Entropy of a five-state model with exclusions on the square lattice

Each site of the infinite square lattice is in one of the states a, b, c, d, e. Nearest neighbours may not form the pairs be, cc, cd, dd or ee, in either order. All allowed configurations have weight 1. Bound κ = lim Z^(1/N), where Z sums these weights on a rectangle of N sites with free boundaries. The entropy per site is ln κ.

Bounds are rounded outwards (lower ones down, upper ones up), and the gaps between them come from the printed numbers.

Let λₙ and μₙ be the growth factors of Z per row on an open strip and on a cylinder, with rows of n sites. Building Z column by column instead uses a matrix S that is symmetric, because the weights are mirror symmetric. Rayleigh's principle for S, with half of a strip as trial vector, gives κ^(n−m) ≥ λₙ/λₘ for odd m < n, and tr Sⁿ gives κⁿ ≤ μₙ for even n (Calkin–Wilf).

Each growth factor is the top eigenvalue of a transfer matrix T. Rows equivalent under spatial symmetry or exchanging c with d form one class. Entry (i, j) sums the weights of all rows of class j that can follow one of class i. Rows that are forbidden, or that nothing can follow, are left out.

Strip of 1, on a, b, c, e: T = [1 1 2 1; 1 1 2 0; 1 1 0 1; 1 0 2 0] has the characteristic factor x⁴ − 2x³ − 7x² + x + 2, so λ₁ ≈ 3.7553.
Strip of 2, on aa, ab, ac, ae, bb, bc, ce: T = [1 2 4 2 1 4 4; 1 2 4 1 1 4 2; 1 2 2 2 1 2 2; 1 1 4 1 0 2 2; 1 2 4 0 1 4 0; 1 2 2 1 1 2 2; 1 1 2 1 0 2 2] maps (59, 51, 41, 37, 43, 38, 30) to (714, 617, 496, 447, 520, 459, 365), so 459/38 ≤ λ₂ ≤ 365/30. Numerically, λ₂ ≈ 12.101. Closing it changes nothing, so μ₂ = λ₂.
Cylinder of 3, on aaa, aab, aac, aae, abb, abc, ace, bbb, bbc: T = [1 3 6 3 3 12 12 1 6; 1 3 6 2 3 12 8 1 6; 1 3 4 3 3 8 8 1 4; 1 2 6 2 1 8 8 0 2; 1 3 6 1 3 12 4 1 6; 1 3 4 2 3 8 6 1 4; 1 2 4 2 1 6 6 0 2; 1 3 6 0 3 12 0 1 6; 1 3 4 1 3 8 4 1 4] maps (58, 53, 44, 37, 48, 41, 30, 43, 38) to (1859, 1702, 1411, 1194, 1545, 1314, 964, 1388, 1217), so 1217/38 ≤ μ₃ ≤ 1388/43. Numerically, μ₃ ≈ 32.099.

Each eigenvalue lies between a Rayleigh quotient and the largest ratio (Tv)ᵢ/vᵢ of a positive vector (Collatz–Wielandt), and what follows uses those enclosures unrounded, or the exact values. The table takes the best m, and gives the least gap so far in ln κ over the entropy, Δ ≈ 1.18 per site. The time at n = 5 includes finding μ₅.
n | m | κ ≥ | κ ≤ | gap/Δ | time
2 | 1 | 3.2223 | 3.4787 | 6.5% | <0.01 s
3 | 1 | 3.2388 | – | 6.1% | <0.01 s
4 | 3 | 3.2551 | 3.2837 | 0.74% | 0.01 s
5 | 3 | 3.2553 | – | 0.74% | 0.05 s
6 | 5 | 3.2555 | 3.2628 | 0.19% | 0.4 s
7 | 5 | 3.2555 | – | 0.19% | 0.4 s
8 | 7 | 3.2555 | 3.2578 | 0.060% | 19 s

Parity matters here: μ₃^(1/3) = 3.178 is below κ. The trial vector may also weight the states a, b, c, d, e along each side of the strip: (10, 9, 8, 8, 7) lifts √(λ₃/λ₁) from 3.2388 to 3.2526, and (17, 18, 30, 5, 15) lifts √(λ₅/λ₃) from 3.25531 to 3.25544.

Altogether 1.18034 ≤ ln κ ≤ 1.18106. With activities exp(∓0.1) for state a, μ₈ gives κ ≤ 3.1364 and κ ≤ 3.3915. By convexity, with κ ≥ 3.2555, its share ρ of the sites obeys 0.372 ≤ ρ ≤ 0.410.